The magnetization curve of the spin-1 XXZ comb with single-ion anisotropy

Each cell n ∈ ℤ has spins aₙ and bₙ of length 1 (ħ = 1), and

H = H₀ − h Sᶻ_total, with H₀ = Σₙ [aˣₙaˣₙ₊₁ + aʸₙaʸₙ₊₁ + 2 (aᶻₙaᶻₙ₊₁ + aᶻₙbᶻₙ) + aˣₙbˣₙ + aʸₙbʸₙ + 0.5 [(aᶻₙ)² + (bᶻₙ)²]].

Bound M, the ground state's Sᶻ per cell, for h ≥ 0.

Bounds on energies, M and h are rounded outwards (lower ones down, upper ones up). Widths come from the printed bounds.

Let e(h) be the ground-state energy per cell. At h = 3, the translates of

K = aˣ₁aˣ₂ + aʸ₁aʸ₂ + 2 aᶻ₁aᶻ₂ + aˣ₁bˣ₁ + aʸ₁bʸ₁ + 2 aᶻ₁bᶻ₁ + (aᶻ₁)² − 0.5 (aᶻ₂)² + 0.5 (bᶻ₁)² − 2.5 aᶻ₁ − 0.5 aᶻ₂ − 3 bᶻ₁

add up to H. The lowest sectors of K begin at −2.649 for total Sᶻ = −1 (6 states), −4.468 for 0 (7), −5.1022 for 1 (6) and −4.219 for 2 (3). So e(3) ≥ −5.103.

Below, L ≤ e comes in the same way from clusters of up to seven spins, with optimized weights. These are separate certificates, which are not printed, and L(3) = −4.469 improves on the bound from K. A matrix-product state with ⟨H₀⟩ ≤ ε and magnetization m (both rounded safely) gives e ≤ U = ε − hm, rounded up. Reversing all spins shows that M ≥ 0 for h > 0. A ground state at h is a trial state at h′, so (h′ − h)M ≤ U(h) − L(h′), and the best h′ on each side gives the last column. A cluster certificate proves M = 2 for h > 8.663.

h | ε | m | U | L | proved M
0 | −3.3199 | 0 | −3.3199 | −3.3285 | within ±0.018
0.75 | −3.3199 | 0 | −3.3199 | −3.333 | 0 to 0.17
1.5 | −2.6402 | 0.5 | −3.3902 | −3.446 | 0.07 to 0.60
2.25 | −2.6402 | 0.5 | −3.7652 | −3.837 | 0.42 to 0.94
3 | −1.3445 | 1 | −4.3445 | −4.469 | 0.67 to 1.12
3.75 | −1.3445 | 1 | −5.0945 | −5.209 | 0.83 to 1.23
4.5 | −0.5756 | 1.1844 | −5.9054 | −6.01 | 0.95 to 1.37
5.25 | 0.0898 | 1.321 | −6.8454 | −6.928 | 1.11 to 1.50
6 | 0.8471 | 1.4556 | −7.8865 | −7.97 | 1.27 to 1.61
6.75 | 1.6209 | 1.5772 | −9.0252 | −9.088 | 1.40 to 1.70
7.5 | 2.3671 | 1.682 | −10.2479 | −10.299 | 1.54 to 1.81
8.25 | 3.3631 | 1.808 | −11.5529 | −11.604 | 1.67 to 1.93
9 | 5 | 2 | −13 | −13 | 2

The trial energy −3.3199 exceeds L(0.75) by at most 0.0131, so M ≤ 0.0131/(0.75 − h) below 0.75. For 0 < h ≤ 0.5625, this keeps M within 0 to 0.070. The trial state at h = 0 has, averaged over n, ⟨aˣₙaˣₙ₊₁ + aʸₙaʸₙ₊₁⟩ = −0.239, ⟨aᶻₙaᶻₙ₊₁⟩ = −0.873, ⟨aˣₙbˣₙ + aʸₙbʸₙ⟩ = −0.422, ⟨aᶻₙbᶻₙ⟩ = −0.928, ⟨(aᶻₙ)²⟩ = 0.931 and ⟨(bᶻₙ)²⟩ = 0.955.

The trial states stay at m ≈ 1/2 (1/4 of saturation) from h = 1.5 to 2.25, but with U − L up to 0.0718 there, M is held only loosely. The trial state at h = 1.5 has, averaged over n, ⟨aᶻₙ⟩ = −0.007, ⟨bᶻₙ⟩ = 0.507, ⟨aˣₙaˣₙ₊₁ + aʸₙaʸₙ₊₁⟩ = −0.344, ⟨aᶻₙaᶻₙ₊₁⟩ = −0.802, ⟨aˣₙbˣₙ + aʸₙbʸₙ⟩ = −0.495, ⟨aᶻₙbᶻₙ⟩ = −0.449, ⟨(aᶻₙ)²⟩ = 0.891 and ⟨(bᶻₙ)²⟩ = 0.513.

The trial states stay at m ≈ 1 (1/2 of saturation) from h = 3 to 3.75, but with U − L up to 0.1245 there, M is held only loosely. The trial state at h = 3 has, averaged over n, ⟨aᶻₙ⟩ = 0.040, ⟨bᶻₙ⟩ = 0.960, ⟨aˣₙaˣₙ₊₁ + aʸₙaʸₙ₊₁⟩ = −0.551, ⟨aᶻₙaᶻₙ₊₁⟩ = −0.726, ⟨aˣₙbˣₙ + aʸₙbʸₙ⟩ = −0.284, ⟨aᶻₙbᶻₙ⟩ = 0.021, ⟨(aᶻₙ)²⟩ = 0.839 and ⟨(bᶻₙ)²⟩ = 0.961.

At h = 2.25, the rows 1.5 and 3 give (−3.446 + 3.7652)/0.75 ≤ M ≤ (−3.7652 + 4.469)/0.75. That interval depends on the cluster (a run of sites in the order a₁, b₁, a₂, …) as follows. The row a₁b₁a₂ beats the −5.103 of K on the same cluster, because K has simple weights in place of the optimal ones.

best of up to three clusters of each length, by the sum of both L | L(1.5) | L(3) | M(2.25) | width, as a part of saturation | time
a₁b₁a₂ | −3.88 | −5.083 | 0 to 1.76 | 88% | 0.08 s
a₁…b₂ | −3.84 | −5.019 | 0 to 1.68 | 84% | 0.08 s
a₁…a₃ | −3.493 | −4.499 | 0.36 to 0.98 | 31% | 0.6 s
a₁…b₃ | −3.479 | −4.485 | 0.38 to 0.96 | 29% | 0.7 s
first table (up to 7 spins) | −3.446 | −4.469 | 0.42 to 0.94 | 26% | 5 s

The rounded table can't prove an exactly flat plateau, but it limits how wide one can be. A state of magnetization M has ⟨H₀⟩ ≥ L + hM for every row of the first table. To be a ground state it must lie at or below every trial energy, which is possible only between the fields listed here for chosen values of M.

M | ⟨H₀⟩ ≥ | lowest h | highest h
0 | −3.3285 | 0 | (−2.6402 + 3.3285)/0.5 ≤ 1.38
1/2 | −2.696 | (−2.696 + 3.3199)/0.5 ≥ 1.24 | (−1.3445 + 2.696)/(1 − 0.5) ≤ 2.71
1 | −1.459 | (−1.459 + 2.6402)/(1 − 0.5) ≥ 2.36 | (−0.5756 + 1.459)/(1.1844 − 1) ≤ 4.80